Boundary terms in a cluster bound for the periodic Anderson model on the square bilayer at n = 3/2

Spin-½ electrons move on an infinite two-dimensional lattice with sites A and B in each cell. Each site i also has a second orbital, labelled i′. Each cell's bonds, with the far end's cell offset in brackets, are of two types:
  α: A–A(1,0), B–B(1,0), A–A(0,1), B–B(0,1), with t = 1
  β (between the layers): A–B, with t = 0.5
Each site has five bonds.

  H = −Σ_bonds t T_ij + Σ_sites [U₂ d_i′ + ε′ n_i′ − v T_ii′],

with T_ij = Σ_σ (c†_iσ c_jσ + h.c.), n_i = n_i↑ + n_i↓ and d_i = n_i↑ n_i↓. Here U₂ = 4, ε′ = −2 and v = 0.5. There are n = 3/2 electrons per site, or 3 per cell, and e is the ground-state energy per site.

Take the cluster A00 B00 A01, with sites numbered 1 to 3 in that order. Sites are named by position, so B10 is site B of cell (1,0). Which equalities between the means of equivalent operators raise its lower bound on e most, starting from equal weights?

Bounds are rounded outwards (lower ones down, upper ones up). Gaps and percentages come from the printed numbers.

Averaging a ground state over the lattice's symmetries keeps its energy and gives equivalent terms equal means. All sites are equivalent. So if a cluster operator h has the same total coefficient, for each type of term, as one cell of H − μ Σ (n_i + n_i′), then 2e − 3μ = ⟨h⟩, which is at least the lowest level λ of h over all sectors of particle number and Sᶻ. Each bound has its own best μ, and a cluster's means refer to a mixture of the lowest states of h with the right density. The cluster has the bonds α 13, β 12. Equal weights give
  h = −(1/3)(T_11′ + T_22′ + T_33′) − 4 T_13 − 0.5 T_12 + (8/3)(d_1′ + d_2′ + d_3′) − (4/3)(n_1′ + n_2′ + n_3′) − μ[(2/3)(n_1 + n_1′ + n_2 + n_2′ + n_3 + n_3′)],
and e ≥ −5.7707 at μ ≈ −1.93. The largest sector has 400 states. Some of the means that should agree are (uncertified)
  n_1′ 0.754, n_2′ 0.945, n_3′ 0.758;
  T_11′ 0.201, T_22′ 0.444, T_33′ 0.205;
  n_1 0.995, n_2 0.067, n_3 0.981.

Upper bounds come from trial states. Uncorrelated sites, filled at random so as to minimize just the on-site terms, have energy about −2.2661. A Hartree–Fock state in a doubled cell (local spins up to 0.47 per orbital, hardly any net spin) gives e ≤ −3.4459. Separate strips holding 3/5 of the bonds, in matrix-product states of bond dimension 50, give e ≤ −3.0556. A gap is the distance from a lower bound to −3.4459, relative to the energy −2.2661 + 3.4459 = 1.1798 gained over the uncorrelated sites.

If operators F and G are equivalent in the lattice, a multiple of F − G may be added to h, and the best one forces ⟨F⟩ = ⟨G⟩. We write S_i for the spin at i and S_ij = ½ c†_i σ c_j + h.c. (σ being the Pauli matrices). For the five types of operator whose means disagree most, among simple ones on up to three orbitals, imposing just the most violated relation gives
  n_1 − n_2, with mean 0.928: e ≥ −5.3615;
  n_1 n_2′ − n_1′ n_2, with mean 0.889: e ≥ −5.6458;
  n_2′ n_3 − n_2 n_3′, with mean 0.875: e ≥ −5.6463;
  n_1 n_1′ − n_2 n_2′, with mean 0.730: e ≥ −5.6240;
  n_1 n_1′ n_2′ − n_1′ n_2 n_2′, with mean 0.692: e ≥ −5.6195.
Each step below makes such trials and keeps the best, reoptimizing all coefficients. An arrow is a translation, and ~ another symmetry.
step | F | G | their sites | ⟨F⟩, ⟨G⟩ before | both after | lower bound | its rise as a share of the starting gap
1 | n_1 | n_2 | A00 ~ B00 | 0.995, 0.067 | 0.843 | −5.3615 | 18%
2 | T_22′ | T_11′ | B00 ~ A00 | 1.266, 0.232 | 0.478 | −5.2270 | 5.8%
3 | T_2′3 | T_23′ | B00 A01 ~ B00 A01 | −0.047, −0.905 | −0.088 | −5.2178 | 0.4%
4 | T_1′3 | T_13′ | A00 A01 ~ A00 A01 | 0.461, 0.158 | 0.279 | −5.2097 | 0.3%
5 | n_1′ n_3 | n_1 n_3′ | A00 A01 ~ A00 A01 | 0.721, 0.321 | 0.437 | −5.2020 | 0.3%
6 | n_3 | n_1 | A01 → A00 | 1.080, 0.826 | 0.943 | −5.1672 | 1.5%
7 | T_12′ | T_1′2 | A00 B00 ~ A00 B00 | −0.040, −0.205 | −0.055 | −5.1668 | 0.02%
8 | S_2′·S_11′ | S_1′·S_22′ | B00 A00 ~ A00 B00 | −0.027, −0.133 | −0.017 | −5.1667 | 0.004%

At step 6 the largest mismatch, 0.477 between n_2′ n_3 and n_2 n_3′, would have gained 0.0041, against 0.0348 for the one kept. Steps 3, 4, 5, 7 and 8 bring in operators that h did not contain. Rounded to three decimals, the final certificate, at μ = −1.999, adds to h
  1.37(n_1 − n_2) + 0.341(T_22′ − T_11′) + 0.05(T_2′3 − T_23′) + 0.168(T_1′3 − T_13′) + 0.031(n_1′ n_3 − n_1 n_3′) + 0.57(n_3 − n_1) + 0.013(T_12′ − T_1′2) + 0.006(S_2′·S_11′ − S_1′·S_22′).
With 0, 1, 2, … electrons the lowest levels are about 0.00, −2.16, −4.324, −4.337, −4.337, −4.337, −4.336, −4.20, −1.65, 1.02, 3.70, 9.84, 15.99. The proved minimum gives e ≥ [−4.3370 − 1.999 × 3]/2 = −5.1670. A separate certificate, not shown, has less rounded coefficients, and its own minimum over all particle numbers gives −5.1667.

Optimizing the weights of H's terms imposes 8 relations and gives −5.1765. Whole families (on any orbitals, primed or not), with P_ij = c†_i↑ c†_i↓ c_j↓ c_j↑ + h.c., X_ij = Σ_σ (c†_iσ c_jσ + h.c.) n_i,−σ, Y_ij = Σ_σ (c†_iσ c_jσ + h.c.)(n_i,−σ − n_j,−σ)² and R_kij = c†_k↑ c†_k↓ (c_i↓ c_j↑ + c_j↓ c_i↑) + h.c., add to that:
family | more relations | lower bound | share of that gap closed
+ T_ij | 3 | −5.1622 | 0.8%
+ n_k T_ij | 18 | −5.1632 | 0.8%
+ d_k T_ij | 18 | −5.1661 | 0.6%
+ S_k·S_ij | 18 | −5.1668 | 0.6%
+ R_kij | 18 | −5.1692 | 0.4%
+ X_ij | 16 | −5.1707 | 0.3%
+ S_i·S_j | 5 | −5.1712 | 0.3%
+ n_k S_i·S_j | 18 | −5.1713 | 0.3%
+ Y_ij | 5 | −5.1724 | 0.2%
+ n_i d_j | 16 | −5.1736 | 0.2%
+ n_i n_j | 5 | −5.1738 | 0.2%
+ n_k n_i n_j | 6 | −5.1741 | 0.1%
+ P_ij | 5 | −5.1747 | 0.1%
+ d_k S_i·S_j | 18 | −5.1750 | 0.1%
+ d_i | 2 | −5.1753 | 0.1%
+ the families on up to two orbitals together | 62 | −5.1611 | 0.9%
The first eight families' largest mismatches at the optimized weights are T_2′3 −0.026 against T_23′ −0.668; n_2 T_2′3 −0.058 against n_3 T_23′ −0.659; d_2 T_2′3 −0.022 against d_3 T_23′ −0.163; S_2′·S_1′2 0.169 against S_1′·S_12′ 0.024; R_32′3′ −0.005 against R_22′3′ −0.145; X_32′ −0.011 against X_23′ −0.205; S_3·S_3′ −0.020 against S_2·S_2′ −0.209; n_2 S_3·S_3′ −0.020 against n_3 S_2·S_2′ −0.200.
The family d_i d_j, with five relations, gains next to nothing alone and has no row. The last row took 6 s from a warm start, and the eight chosen relations reach 99.1% of its gain over their starting point.

The gap 1.7152 of the best bound splits among the terms of H by the difference of their uncertified means:
term | coefficient per site | mean in the bound | in the best trial state | part of the gap
n_i′ | −2 | 0.552 | 0.952 | −0.800
T_ij on α bonds | −2 | 1.877 | 0.646 | 2.462
Three smaller terms, not listed, make up 0.053.

Result: −5.1611 ≤ e ≤ −3.4459, a gap of 145%. The lower bound comes from adding the families on up to two orbitals together, by a separate certificate that is not shown.